Blume–Capel model on the honeycomb lattice, with J₁, J₂, J₃, J₄ and D

The infinite honeycomb lattice consists of the integer points (x, y) with x − y not divisible by 3, with metric R² = x² + xy + y². Each site has a spin S = 0 or ±1, and H = Σ J SᵢSⱼ + Σ D Sᵢ², counting each pair once, with couplings labelled by symmetry class.

class | R² | example | pairs per site
1 | 1 | (1,0) to (0,1) | 3/2
2 | 3 | (2,0) to (0,1) | 3
3 | 4 | (−1,0) to (1,0) | 3/2
4 | 7 | (−2,0) to (0,1) | 3

Bound the ground-state energy per site, E₀, for (J₁, J₂, J₃, J₄, D) = (3, 1, −1, 1, 2), (3, 1, 1, −1, 5), (8, 3, −3, −2, −2) and (6, −1, −3, −2, 1).

With spatial averages Q = ⟨S²⟩ and C = ⟨SᵢSⱼ⟩, the energy per site is E = (3/2)J₁C₁ + 3J₂C₂ + (3/2)J₃C₃ + 3J₄C₄ + DQ. An inequality that holds in every state of a small cluster can be averaged over all the cluster's symmetry images. That makes it a linear constraint on these moments in any configuration, periodic or not. Below, a, b, c, … are the values on a cluster's sites, in order, and brackets give the classes of their pairs. Each step adds a constraint that the last optimum violates, and minimizes E again. The steps were picked from a wider search, with the final certificate known.

For (3, 1, −1, 1, 2), E = 2Q + (9/2)C₁ + 3C₂ − (3/2)C₃ + 3C₄. Term by term, E ≥ −12 at the moments (Q, C₁, C₂, C₃, C₄) = (0, −1, −1, 1, −1).
On the pair a (−1,0), b (1,0) [in class 3], the integer N = a−b has ⟨N⟩ = 0 and ⟨N²⟩ = 2Q − 2C₃, so N(N−1) ≥ 0 gives L₁ = Q − C₃ ≥ 0. It was −1 at the last optimum; now linear programming gives E ≥ −21/2 at (0, −1, −1, 0, −1).
On (2,0), (0,1) [in class 2], a² + b² + 2ab ≥ 0 in all 3² states, so L₂ = Q + C₂ ≥ 0. It was −1; now E ≥ −10 at (1, −1, −1, 1, −1).
On the triangle a (1,0), b (2,0), c (0,1) [ab, ac in class 1; bc in 2], ab + ac + bc ≥ −1 in all 3³ states, so L₃ = 1 + 2C₁ + C₂ ≥ 0. It was −2; now E ≥ −11/2 at (1, 0, −1, 1, −1).
On (1,0), (3,1), (0,2) [ac in 2; ab, bc in 4], ab + ac + bc ≥ −1 in all 3³ states, so L₄ = 1 + C₂ + 2C₄ ≥ 0. It was −2; now E ≥ −9/2 at (0, −1, 1, 0, −1).
On (−1,0), (1,0), (0,1) [bc in 1; ac in 2; ab in 3], a² + b² − 2ab − ac + bc ≥ 0 in all 3³ states, so L₅ = 2Q + C₁ − C₂ − 2C₃ ≥ 0. It was −2; now E ≥ −27/8 at (0, −1/2, 0, −1/4, −1/2).
On the sites of L₃, 2a² + b² + c² + 3ab + 3ac + 2bc ≥ 0 in all 3³ states, so L₆ = 2Q + 3C₁ + C₂ ≥ 0. It was −3/2; now E ≥ −19/6 at (2/3, −1/3, −1/3, 2/3, −1/3).
On the centred triangle a (1,−1), b (1,0), c (2,0), d (0,1) [ab, bc, bd in 1; ac, ad, cd in 2], a² + c² + d² + ab + 2ac + 2ad + bc + bd + 2cd ≥ 0 in all 3⁴ states, so L₇ = Q + C₁ + 2C₂ ≥ 0. It was −1/3; now E ≥ −43/14 at (5/7, −3/7, −1/7, 4/7, −3/7).
On the rectangle a (−1,0), b (1,0), c (−2,2), d (0,2) [ac, bd in 2; ab, cd in 3; ad, bc in 4], N = b+c−a−d has ⟨N⟩ = 0 and ⟨N²⟩ = 4Q − 4C₂ − 4C₃ + 4C₄, so N(N−1) ≥ 0 gives L₈ = Q − C₂ − C₃ + C₄ ≥ 0. It was −1/7; now E ≥ −3 at (1, −1/3, −1/3, 1, −1/3).
The certificate is E + 3 = (7/4)L₃ + (3/4)L₄ + L₇ + (3/2)L₈ + (1/2)(1 − Q), in which no term is negative. From above, a search of periodic cells suggests S = −1 where x + y ≡ 0 mod 2; otherwise S = +1 (4-site cell). Per cell SᵢSⱼ sums to −2 over 6, −4 over 12, 6 over 6 and −4 over 12 pairs, which matches the optimum, so E₀ = −3.
Relative to the ordering energy (a uniformly random configuration’s energy minus this one’s), 4/3 + 3 = 13/3, the gap went 208%, 173%, 162%, 58%, 35%, 8.7%, 3.8%, 1.6%, 0, and dropping one constraint reopens it to 16% (L₃), 23% (L₄), 3.8% (L₇) or 1.6% (L₈). For general couplings the multipliers are (4J₁ − 4J₂ + 3J₃ + 2J₄)/4 on L₃, (3J₃ + 6J₄)/4 on L₄, (4J₂ − J₁ − 3J₃ − 2J₄)/2 on L₇, −3J₃/2 on L₈ and (4J₂ − J₁ − 6J₃ − 2J₄ − 2D)/2 on (1 − Q). Varying J₄ alone, the proof holds for 1/2 ≤ J₄ ≤ 3/2.

For (3, 1, 1, −1, 5), E = 5Q + (9/2)C₁ + 3C₂ + (3/2)C₃ − 3C₄. With L₁ to L₈, E ≥ −9/2 at (0, 0, 0, −1, 1).
On (−2,0), (0,1) [in class 4], (a−b)(a−b−1) ≥ 0 gives L₉ = Q − C₄ ≥ 0. It was −1; now E ≥ −17/7 at (5/7, −3/7, −1/7, −1, 5/7).
On the sites of L₄, (a−2b+c)(a−2b+c−1) ≥ 0 gives L₁₀ = 3Q + C₂ − 4C₄ ≥ 0. It was −6/7; now E ≥ −25/14 at (5/7, −3/7, −1/7, −1, 1/2).
On the sites of L₄, a² + 2b² + c² − 3ab + 2ac − 3bc ≥ 0 in all 3³ states, so L₁₁ = 2Q + C₂ − 3C₄ ≥ 0. It was −3/14; now E ≥ −11/7 at (5/7, −3/7, −1/7, −1, 3/7).
On a (1,0), b (2,0), c (0,1), d (0,2), add these lines, whose means follow the arrows:
  2(a² + c²) + b² + d² → 6Q
  4ac + 3(ab + cd) → 10C₁
  3(ad + bc) → 6C₂
  2bd → 2C₃
Over 3⁴ states the least sum is 0, so L₁₂ = 3Q + 5C₁ + 3C₂ + C₃ ≥ 0. It was −10/7; now E ≥ −1 at (1, −1, 1, −1, 1).
On the sites of L₈, N = c+d−a−b has ⟨N⟩ = 0 and ⟨N²⟩ = 4Q − 4C₂ + 4C₃ − 4C₄, so N(N−1) ≥ 0 gives L₁₃ = Q − C₂ + C₃ − C₄ ≥ 0. It was −2; now E ≥ 0 at (0, 0, 0, 0, 0).
The certificate is E = (1/18)L₆ + (1/6)L₇ + (7/9)L₁₁ + (5/6)L₁₂ + (2/3)L₁₃. Take S = 0 everywhere. Per cell SᵢSⱼ sums to 0 over 3, 0 over 6, 0 over 3 and 0 over 6 pairs, which matches the optimum, so E₀ = 0.
Relative to the ordering energy, 10/3, the gap went 135%, 73%, 54%, 47%, 30%, 0, and dropping one constraint reopens it to 6.5% (L₁₁), 21% (L₁₂) or 30% (L₁₃). Dropping just L₆ or L₇ costs nothing. As Q = (17/18)L₆ + (4/3)L₇ − (5/18)L₁₁ − (5/6)L₁₂ + (5/6)L₁₃, and Q ≥ 0 always, any configuration within ε of E₀ has 0 ≤ Q ≤ 17ε.

For (8, 3, −3, −2, −2), E = −2Q + 12C₁ + 9C₂ − (9/2)C₃ − 6C₄. With L₁ to L₁₃, E ≥ −101/6 at (1, −1/3, −1/3, 1, 5/9).
On (−1,0), (1,0), (0,2) [bc in 2; ab in 3; ac in 4], (b+c−2a)(b+c−2a−1) ≥ 0 gives L₁₄ = 3Q + C₂ − 2C₃ − 2C₄ ≥ 0. It was −4/9; now E ≥ −95/6 at (1, −1/3, −1/3, 7/9, 5/9).
On the sites of L₁₄, −ab − ac + bc ≥ −1 in all 3³ states, so L₁₅ = 1 + C₂ − C₃ − C₄ ≥ 0. It was −2/3; now E ≥ −479/34 at (1, −11/17, 5/17, 9/17, 13/17).
On the sites of L₅, −ab − ac + bc ≥ −1 in all 3³ states, so L₁₆ = 1 + C₁ − C₂ − C₃ ≥ 0. It was −8/17; now E ≥ −355/26 at (1, −7/13, 1/13, 5/13, 9/13).
On the sites of L₄, −ab + ac − bc ≥ −1 in all 3³ states, so L₁₇ = 1 + C₂ − 2C₄ ≥ 0. It was −4/13; now E ≥ −53/4 at (1, −1/2, 0, 1/2, 1/2).
On a (1,−1), b (1,0), c (2,0), d (−1,1), e (0,2) [ab, bc in 1; ac, bd, be, de in 2; ad, ce in 3; ae, cd in 4], N = a+b+2c−2d−2e has ⟨N⟩ = 0 and ⟨N²⟩ = 14Q + 6C₁ + 4C₂ − 12C₃ − 12C₄, so N(N−1) ≥ 0 gives L₁₈ = 7Q + 3C₁ + 2C₂ − 6C₃ − 6C₄ ≥ 0. It was −1/2; now E ≥ −287/22 at (1, −5/11, −1/11, 5/11, 5/11).
On a (1,−1), b (1,0), c (2,0), d (−1,1), e (0,2), add:
  ab + bc → 2C₁
  ac + de − (bd + be) → 0, in class 2
  −(ad + ce) → −2C₃
  −(ae + cd) → −2C₄
Over 3⁵ states the least sum is −2, so L₁₉ = 1 + C₁ − C₃ − C₄ ≥ 0. It was −4/11; now E ≥ −25/2 at (1, −1/3, −1/3, 1/3, 1/3).
The certificate is E + 25/2 = (21/4)L₃ + 3L₁₅ + (3/4)L₁₇ + (3/2)L₁₉ + 2(1 − Q). Take S = −1 where 4x − y ≡ 1, 2, 4, 11 mod 12; otherwise S = +1 (8-site cell). Per cell SᵢSⱼ sums to −4 over 12, −8 over 24, 4 over 12 and 8 over 24 pairs, which matches the optimum, so E₀ = −25/2.
Relative to the ordering energy, −4/3 + 25/2 = 67/6, the gap went 39%, 30%, 14%, 10%, 6.7%, 4.9%, 0, and dropping one constraint reopens it to 4.2% (L₃), 3.0% (L₁₇) or 4.9% (L₁₉). Dropping just L₁₅ costs nothing. For general couplings the multipliers are (2J₁ + 4J₂ + J₃ + 2J₄)/4 on L₃, (4J₂ + 2J₄ − J₁ − 2J₃)/2 on L₁₅, (3J₃ − 6J₄)/4 on L₁₇, (J₁ − 4J₂ − J₃ − 2J₄)/2 on L₁₉ and −D on (1 − Q). Varying J₄ alone, the proof holds for −5 ≤ J₄ ≤ −3/2. Below −5 the structure is beaten by S = −1 where 4x − y ≡ 1, 2, 8, 10, 13, 16, 20 mod 21; otherwise S = +1 (14-site √7×√7 cell), with moments (1, −3/7, −1/7, 1/7, 3/7). Above −3/2 it is beaten by S = −1 where x + y ≡ 0 mod 2; otherwise S = +1 (4-site cell), with moments (1, −1/3, −1/3, 1, −1/3).

For (6, −1, −3, −2, 1), E = Q + 9C₁ − 3C₂ − (9/2)C₃ − 6C₄. With L₁ to L₁₉, E ≥ −121/14 at (1, −5/7, 3/7, −1/7, 3/7).
On a (−1,0), b (1,0), c (2,0), d (−1,1), e (0,1), f (2,1), g (−2,2), k (0,2), l (1,2), add:
  2(cf + de + fl) + bc + be + ek + kl → 10C₁
  ag + cl − (ae + eg) − 2(ce + el) → −4C₂
  −(bl + ck) − 2ef → −4C₃
  −(ak + bg) − 2(cd + dl) → −6C₄
  ac + gl − 2df → 0, in a further class 5, with R² = 9
Over 3⁹ states the least sum is −8, so L₂₀ = 4 + 5C₁ − 2C₂ − 2C₃ − 3C₄ ≥ 0. It was −10/7; now E ≥ −193/28 at (17/28, −13/28, 5/28, 2/7, 1/4).
On a (2,−2), b (0,−1), c (1,−1), d (3,−1), e (1,0), f (2,0), g (−1,1), k (0,1), l (2,1), m (0,2), add:
  8(c² + f² + k²) + 4e² + 2(a² + b² + d² + g² + l² + m²) → 40Q
  8(ce + ef + ek) + 6(ac + bc + df + fl + gk + km) → 60C₁
  10(ab + dl + gm) − 2(cf + ck + fk) − 6(ae + be + de + eg + el + em) → −12C₂
  −9(af + bk + cd + cg + fm + kl) → −54C₃
  −9(ak + bf + cl + cm + dk + fg) → −54C₄
Over 3¹⁰ states the least sum is −20, so L₂₁ = 10 + 20Q + 30C₁ − 6C₂ − 27C₃ − 27C₄ ≥ 0. It was −205/28; now E ≥ −263/40 at (37/40, −1/2, 0, 0, 1/2).
On the sites of L₂₁, add:
  2(c² + f² + k²) → 6Q
  2(ac + bc + ce + df + ef + ek + fl + gk + km) → 18C₁
  3(ab + dl + gm) − (ae + be + de + eg + el + em) → 3C₂
  −2(af + bk + cd + cg + fm + kl) → −12C₃
  −2(ak + bf + cl + cm + dk + fg) → −12C₄
Over 3¹⁰ states the least sum is −9, so L₂₂ = 3 + 2Q + 6C₁ + C₂ − 4C₃ − 4C₄ ≥ 0. It was −3/20; now E ≥ −2377/362 at (169/181, −83/181, 9/181, 3/181, 95/181).
On a cluster of 9 sites, optimized weights (not listed), checked on all 3⁹ states, give L₂₃ = 99 + 98Q + 206C₁ − 39C₂ − 138C₃ − 190C₄ ≥ 0. It was −1432/181; now E ≥ −5317/812 at (773/812, −101/203, 37/406, 36/203, 66/203).
The certificate is E + 5317/812 = (9/29)L₁₉ + (2241/1624)L₂₀ + (109/3248)L₂₁ + (333/6496)L₂₂ + (15/6496)L₂₃. Take S = −1 where 4x − y ≡ 1, 2, 4, 8, 10, 11, 17, 19 mod 24; otherwise S = +1 (16-site cell). Per cell SᵢSⱼ sums to −12 over 24, 0 over 48, 4 over 24 and 16 over 48 pairs, and the moments are (1, −1/2, 0, 1/6, 1/3), so −5317/812 ≤ E₀ ≤ −25/4. The gap, (2241/1624)·(1/6) + (109/3248)·(3/2) + (15/6496)·(23/3) = 121/406, comes from L₂₀ = 1/6, L₂₁ = 3/2 and L₂₃ = 23/3. The search did not close it.
Relative to the ordering energy, 2/3 + 25/4 = 83/12, the gap went 35%, 9.3%, 4.7%, 4.6%, 4.3%, and dropping one constraint widens it to 4.5% (L₁₉), 24% (L₂₀), 5.0% (L₂₁), 4.4% (L₂₂) or 4.6% (L₂₃). The simpler choice of S = −1 where x − y ≡ 1, 5 mod 9; otherwise S = +1 (6-site cell) has moments (1, −1/3, 1/9, 1/9, 5/9), so the certificate's nonzero terms are L₂₀ = 2/9, L₂₁ = 4/3, L₂₂ = 4/9 and L₂₃ = 28/9, and it lies (2241/1624)·(2/9) + (109/3248)·(4/3) + (333/6496)·(4/9) + (15/6496)·(28/9) = 929/2436 above the lower bound.

The searches whose results were kept took 1 s.